The best shape of cluster for the attractive Hubbard model on the ruby lattice at n = 3/2

Spin-½ electrons move on an infinite two-dimensional lattice with sites A, B, C, D, E and F in each cell. Each cell's bonds, with the far end's cell offset in brackets, are of two types:
  α: A–B, A–F, B–C, C–D, D–E, E–F
  β: A–C(1,0), F–D(1,0), A–E(0,1), B–D(0,1), E–C(1,−1), F–B(1,−1)
Each site has four bonds.

  H = −Σ_bonds t T_ij + Σ_sites U d_i,

with T_ij = Σ_σ (c†_iσ c_jσ + h.c.), n_i = n_i↑ + n_i↓ and d_i = n_i↑ n_i↓. Here t = 1 and U = −1. There are n = 3/2 electrons per site, or 9 per cell, and e is the ground-state energy per site.

Which of these clusters of five sites gives the highest lower bound on e? Sites are named by position, so B10 is site B of cell (1,0).
  (a) A00 B00 C00 C10 D10
  (b) A00 B00 C00 D00 E01
  (c) A00 B00 C00 C01 D01
  (d) A00 B00 C00 F00 D01
  (e) A00 B00 F00 D01 C10
  (f) A00 B00 C00 E01 C10
  (g) A00 B00 E01 B10 C10
  (h) A00 B00 F00 E01 C10
  (i) A00 B00 D01 E01 C10

Bounds are rounded outwards (lower ones down, upper ones up), and a tiny safety margin can shift even round values. Gaps come from the printed numbers.

Averaging a ground state over the lattice's symmetries keeps its energy and gives equivalent terms equal means. All sites are equivalent. So if a cluster operator h has the same total coefficient, for each type of term, as one cell of H − μ Σ n_i, then 6e − 9μ = ⟨h⟩, which is at least the lowest level λ of h over all sectors of particle number and Sᶻ. Each bound has its own best μ, and a cluster's means refer to a mixture of the lowest states of h with the right density. A cell has six α bonds and six β bonds, so with the sites numbered as listed, equal weights are:
cluster | bonds | shape | weight of a bond (α, β) | of a site
(a) | α 12 23 45, β 14 | path | 2, 6 | 6/5
(b) | α 12 23 34, β 15 | path | 2, 6 | 6/5
(c) | α 12 23 45, β 25 | tree | 2, 6 | 6/5
(d) | α 12 14 23, β 25 | tree | 2, 6 | 6/5
(e) | α 12 13, β 15 24 | tree | 3, 3 | 6/5
(f) | α 12 23, β 14 15 45 | triangle, two dangling sites | 3, 2 | 6/5
(g) | α 12 45, β 13 15 35 | triangle, two dangling sites | 3, 2 | 6/5
(h) | α 12 13, β 14 15 45 | triangle, two dangling sites | 3, 2 | 6/5
(i) | α 12 34, β 14 15 23 45 | triangle, 4-ring | 3, 3/2 | 6/5

Upper bounds come from trial states. Uncorrelated sites, filled at random so as to minimize just the on-site terms, have energy −0.75. A BCS state (on-site pair amplitudes up to 0.08) gives e ≤ −1.7894. Separate strips holding 11/12 of the bonds, in matrix-product states of bond dimension 120, give e ≤ −1.7525. A gap is the distance from a lower bound to −1.7894, relative to the energy −0.75 + 1.7894 = 1.0394 gained over the uncorrelated sites.

Each bound is at its best μ. N lists the particle numbers in one optimal mixture, with uncertified probabilities.
cluster | equal weights | optimized weights | gap | N | seconds
(a) | −2.9909 | −2.4718 | 66% | 6 (0.12), 7 (0.26), 8 (0.62) | 0.1
(b) | −2.9632 | −2.4919 | 68% | 6 (0.166), 7 (0.169), 8 (0.665) | 0.2
(c) | −2.9724 | −2.4128 | 60% | 4 (0.012), 6 (0.090), 7 (0.269), 8 (0.628), others (0.001) | 0.2
(d) | −2.9936 | −2.4592 | 64% | 6 (0.11), 7 (0.28), 8 (0.61) | 0.1
(e) | −2.6304 | −2.4103 | 60% | 6 (0.145), 7 (0.210), 8 (0.645) | 0.2
(f) | −2.3018 | −2.0797 | 28% | 6 (0.080), 7 (0.349), 8 (0.563), 9 (0.006), others (0.002) | 0.2
(g) | −2.2497 | −2.0970 | 30% | 6 (0.25), 8 (0.75) | 0.1
(h) | −2.3934 | −2.0791 | 28% | 6 (0.21), 7 (0.24), 8 (0.45), 9 (0.04), 10 (0.06) | 0.1
(i) | −2.2950 | −2.0962 | 30% | 6 (0.25), 8 (0.75) | 0.1

Cluster (h) is best after optimization, while with equal weights (g) is best. More bonds do not settle it: (i) has 6, against 5 in (h). Reweighting helps (c) most, by 0.5596.

The weights of (b), at μ = 2.38, round to
  h = −2.37 T_12 − 2.33 T_23 − 1.3 T_34 − 6 T_15 − 2.45 d_1 − 2.14 d_2 − 1.27 d_3 + 0.39 d_4 − 0.53 d_5 − 5.48 n_1 − 1.69 n_2 − 1.49 n_3 − 0.9 n_4 − 4.72 n_5.
With 0, 1, 2, … electrons the lowest levels are about 0.00, −11.44, −23.76, −28.03, −33.01, −34.65, −36.381, −36.374, −36.368, −35.31, −34.56. The proved minimum gives e ≥ [−36.3808 + 2.38 × 9]/6 ≥ −2.4935. A separate certificate, not shown, has less rounded coefficients, and its own minimum over all particle numbers gives −2.4919.

For (h), at μ = 2.16, h is the sum over rows of the coefficient times the average of the operators.
operators | equal share | mean at equal shares (uncertified) | optimized coefficient, rounded
T_ij on β bonds, total −6:
  T_14, T_15 | 2/3 | 0.60 | −4.09
  T_45 | 1/3 | 0.33 | −1.91
d_i, total −6:
  d_1 | 1/5 | 0.22 | −4.21
  d_2, d_3 | 2/5 | 0.67 | −1.79
  d_4, d_5 | 2/5 | 0.75 | 0
n_i, total −12.96:
  n_1 | 1/5 | 0.92 | −4.88
  n_2, n_3 | 2/5 | 1.62 | −4.26
  n_4, n_5 | 2/5 | 1.67 | −3.82
The terms that leave no choice add −6(T_12 + T_13)/2.
The levels are about 0.00, −9.07, −20.02, −23.41, −26.84, −29.15, −31.914, −31.914, −31.920, −31.920, −31.920. The proved minimum gives e ≥ [−31.9201 + 2.16 × 9]/6 ≥ −2.0801. A separate certificate with less rounded coefficients gives −2.0791. Equal weights let ⟨n_4⟩ exceed ⟨n_1⟩ by 0.75, and the optimum brings both to about 1.50.

The gap 0.2897 of (h) splits among the terms of H by the difference of their uncertified means:
term | coefficient per site | mean in the bound | in the best trial state | part of the gap
T_ij on α bonds | −1 | 0.993 | 0.744 | 0.249
T_ij on β bonds | −1 | 0.499 | 0.476 | 0.023
d_i | −1 | 0.587 | 0.569 | 0.018

Two shapes can share H, each adding its own λ. Pairing (h) with (d) gives −2.0520 and with (b) −2.0620, and pairing it with (a), (c), (e), (f), (g) or (i) gains nothing at this precision.

Result: −2.0520 ≤ e ≤ −1.7894, a gap of 25%. The lower bound comes from pairing (h) with (d), by a separate certificate that is not shown.

With U set to zero, the optimized bounds become (a) −1.9031, (b) −1.9205, (c) −1.8442, (d) −1.8907, (e) −1.8411, (f) −1.5001, (g) −1.5001, (h) −1.5001 and (i) −1.5001, so now (f), (g), (h) and (i) tie for best.